The lowest δ level of charges 4 and −1 at R = 1.7, by local energies

In atomic units and in the 3D continuum, one electron has h = −∇²/2 − 4/r₁ + 1/r₂, with the two centres fixed 1.7 apart. Bound its lowest energy E with angular momentum 2 about the axis.

Final and intermediate bounds are rounded outwards (lower ones down, upper ones up), with their coefficients and those of P rounded in the safe direction. Gaps come from the printed bounds.

1. One centre. Dropping 1/r₂ leaves an atom, whose lowest level here has n = 3: E ≥ −4²/18 = −8/9 ≥ −0.88889.

2. Separation. Put ξ = (r₁ + r₂)/1.7, η = (r₂ − r₁)/1.7, x = (1 − η)/2 and ψ = ρ²e^(2iφ)·(ξ + c)^σ·e^(βη − pξ)P(x), with σ = 5.1/(2p) − 3. Then hψ/ψ + 2p²/1.7² = (GP/P − f)/(2r₁r₂), where y = 1/(ξ + c),
f = σ[2pc + σ + 5 − 2(p(c² − 1) + c(σ + 2))y + (σ − 1)(c² − 1)y²] and GP = x(1 − x)(4(p² − β²)P + 4βP′ − P″) + (1 − 2x)((6β − 8.5)P − 3P′).
By Barta's inequality, P > 0 and GP ≥ P·max f prove that h, at angular momentum 2, is at least −2p²/R², with R the distance between the centres. P comes from the power series, and a polynomial is nonnegative on [0, 1] if its coefficients' running sums are. Here ρ and φ are cylindrical coordinates.
At p = 0.93, σ = 5.1/1.86 − 3 ≈ −0.25806, and c = 0.5 gives f ≤ −1.463 + 0.090y − 0.243y² ≤ −1.454 for 0 < y ≤ 1/1.5.
With β = 1.2, P = 1 has GP + 1.454P = 0.154 + 0.2996x + 2.3004x², with running sums 0.154, 0.4536, 2.754.
So E ≥ −2·0.93²/1.7² ≥ −0.59855.
At p = 0.904, σ = 5.1/1.808 − 3 ≈ −0.17920, and c = 0.5 gives f ≤ −1.0259 + 0.0833y − 0.1584y² ≤ −1.0149 for 0 < y ≤ 1/1.5.
With β = 1, P = 1 − 0.5x has GP + 1.0149P = 0.0149 + 0.011414x + 0.596704x² − 0.365568x³, with running sums 0.0149, 0.026314, 0.623018, 0.25745.
So E ≥ −2·0.904²/1.7² ≥ −0.56555.
At p = 0.8994, σ = 5.1/1.7988 − 3 ≈ −0.16478, and c = 0.51 gives f ≤ −0.94789 + 0.08915y − 0.14200y² ≤ −0.93389 for 0 < y ≤ 1/1.51.
With β = 1.1, P = 1 − 0.3221x − 0.1054x² has GP + 0.93389P = 0.00019 + 0.000225471x + 0.013037562176x² + 0.179344168048x³ − 0.169095176224x⁴, with running sums 0.00019, 0.000415471, 0.013453033176, 0.192797201224, 0.023702025.
So E ≥ −2·0.8994²/1.7² ≥ −0.55981.

3. A trial state. Take ρ²e^(2iφ)·e^(−0.94ξ)Y with Y = 1 + 1.5η + 0.9η². The volume element is (ξ² − η²)dξ dη. So for charges Z₁ and Z₂ and a decay rate w in ξ, ⟨h⟩ = 2⟨w²(ξ² − 1) + (1 − η²)Y′²/Y² − R(Z₁ + Z₂)ξ − R(Z₁ − Z₂)η⟩/(R²⟨ξ² − η²⟩), with separate averages over ξ and η. The prefactor is harmonic, so it only changes the weights. The weight (ξ² − 1)²e^(−1.88ξ) on ξ > 1 gives ⟨ξ⟩ ≈ 3.10431 and ⟨ξ²⟩ ≈ 10.9074. Also
Y² = 1 + 3η + 4.05η² + 2.7η³ + 0.81η⁴ and (1 − η²)Y′² = 2.25 + 5.4η + 0.99η² − 5.4η³ − 3.24η⁴.
The weight (1 − η²)²Y² has mean 2264/2625 on |η| < 1, and gives ⟨η⟩ = 195/566, ⟨η²⟩ = 680/3113 and ⟨(1 − η²)Y′²/Y²⟩ = 783/566. So
⟨h⟩ ≈ 2(0.94²·9.9074 + 1.38339 − 5.1·3.10431 − 8.5·0.344523)/(1.7²(10.9074 − 0.218439)), and ⟨h⟩ ≤ −0.55827.

Result: −0.55981 ≤ E ≤ −0.55827. Relative to the trial state's total binding, 0.55827, the gaps are 59.2% (one centre), 7.2% (P of degree 0), 1.3% (P of degree 1) and 0.28% (P of degree 2). Numerical separation gives −0.55912 (uncertified), 0.00069 above the lower bound and 0.00085 below the upper. At p = 0.8994, the best functions of ξ and η would have max f ≈ −0.935088 and min GP/P ≈ −0.924504 (uncertified), where the proof has −0.93389 for both.
With the centres' own energy −4/1.7, the total lies between −2.91276 and −2.91121, at least 2.02232 below the separated limit −8/9.

Second case. One electron has h = −∇²/2 − 4/r₁ + 1/r₂, with the two centres fixed 4.2 apart.

1. One centre. As in the last case.

2. Separation. Put ξ = (r₁ + r₂)/4.2, η = (r₂ − r₁)/4.2, x = (1 − η)/2 and ψ = ρ²e^(2iφ)·(ξ + c)^σ·e^(βη − pξ)P(x), with σ = 12.6/(2p) − 3. Then hψ/ψ + 2p²/4.2² = (GP/P − f)/(2r₁r₂), where y = 1/(ξ + c),
f = σ[2pc + σ + 5 − 2(p(c² − 1) + c(σ + 2))y + (σ − 1)(c² − 1)y²] and GP = x(1 − x)(4(p² − β²)P + 4βP′ − P″) + (1 − 2x)((6β − 21)P − 3P′).
At p = 2.55, σ = 12.6/5.1 − 3 ≈ −0.52941, and c = 0.8 gives f ≤ −4.526 + 0.274y − 0.291y² ≤ −4.461 for 0 < y ≤ 1/1.8.
With β = 2.8, P = 1 has GP + 4.461P = 0.261 + 3.05x + 5.35x², with running sums 0.261, 3.311, 8.661.
So E ≥ −2·2.55²/4.2² = −289/392 ≥ −0.73725.
At p = 2.467, σ = 12.6/4.934 − 3 ≈ −0.44629, and c = 0.78 gives f ≤ −3.7498 + 0.2195y − 0.2527y² ≤ −3.7021 for 0 < y ≤ 1/1.78.
With β = 3.2, P = 1 + 0.63x has GP + 3.7021P = 0.0121 + 0.026679x + 0.35178828x² + 10.46785572x³, with running sums 0.0121, 0.038779, 0.39056728, 10.858423.
So E ≥ −2·2.467²/4.2² ≥ −0.69004.
At p = 2.456, σ = 12.6/4.912 − 3 ≈ −0.43485, and c = 0.78 gives f ≤ −3.6512 + 0.2253y − 0.2443y² ≤ −3.5992 for 0 < y ≤ 1/1.78.
With β = 2.6, P = 1 − 0.601x − 0.111x² has GP + 3.5992P = 0.0022 + 0.0016248x + 0.759210656x² − 0.31700544x³ − 0.323260416x⁴, with running sums 0.0022, 0.0038248, 0.763035456, 0.446030016, 0.1227696.
So E ≥ −2·2.456²/4.2² ≥ −0.68390.
At p = 2.453, σ = 12.6/4.906 − 3 ≈ −0.43172, and c = 0.78 gives f ≤ −3.6242 + 0.2268y − 0.2420y² ≤ −3.5710 for 0 < y ≤ 1/1.78.
With β = 2.8, P = 1 − 0.21x − 0.297x² − 0.081x³ has GP + 3.5710P = 0.001 + 0.004926x + 0.00132144x² + 0.177680268x³ + 0.466308576x⁴ − 0.590584284x⁵, with running sums 0.001, 0.005926, 0.00724744, 0.184927708, 0.651236284, 0.060652.
So E ≥ −2·2.453²/4.2² ≥ −0.68223.

3. A trial state. Take ρ²e^(2iφ)·e^(−2.6ξ)Y with Y = 1 + 3.5η + 7η² + 5.6η³. The weight (ξ² − 1)²e^(−5.2ξ) on ξ > 1 gives ⟨ξ⟩ = 49481/29666 and ⟨ξ²⟩ ≈ 2.924542. Also
Y² = 1 + 7η + 26.25η² + 60.2η³ + 88.2η⁴ + 78.4η⁵ + 31.36η⁶ and (1 − η²)Y′² = 12.25 + 98η + 301.35η² + 372.4η³ − 31.36η⁴ − 470.4η⁵ − 282.24η⁶.
The weight (1 − η²)²Y² has mean 2542/495 on |η| < 1, and gives ⟨η⟩ = 3672/6355, ⟨η²⟩ ≈ 0.3808838 and ⟨(1 − η²)Y′²/Y²⟩ ≈ 4.953643. So
⟨h⟩ ≈ 2(2.6²·1.924542 + 4.953643 − 12.6·1.667936 − 21·0.5778127)/(4.2²(2.924542 − 0.3808838)), and ⟨h⟩ ≤ −0.67690.

Result: −0.68223 ≤ E ≤ −0.6769. Relative to the trial state's total binding, 0.6769, the gaps are 31.3% (one centre), 8.9% (P of degree 0), 1.9% (P of degree 1), 1.0% (P of degree 2) and 0.79% (P of degree 3). Numerical separation gives −0.68182 (uncertified). At p = 2.453, the best functions of ξ and η would have max f ≈ −3.57256 and min GP/P ≈ −3.56374 (uncertified), where the proof has −3.5710 for both.
With the centres' own energy −4/4.2, the total lies between −1.63462 and −1.62928, at least 0.74039 below the separated limit −8/9.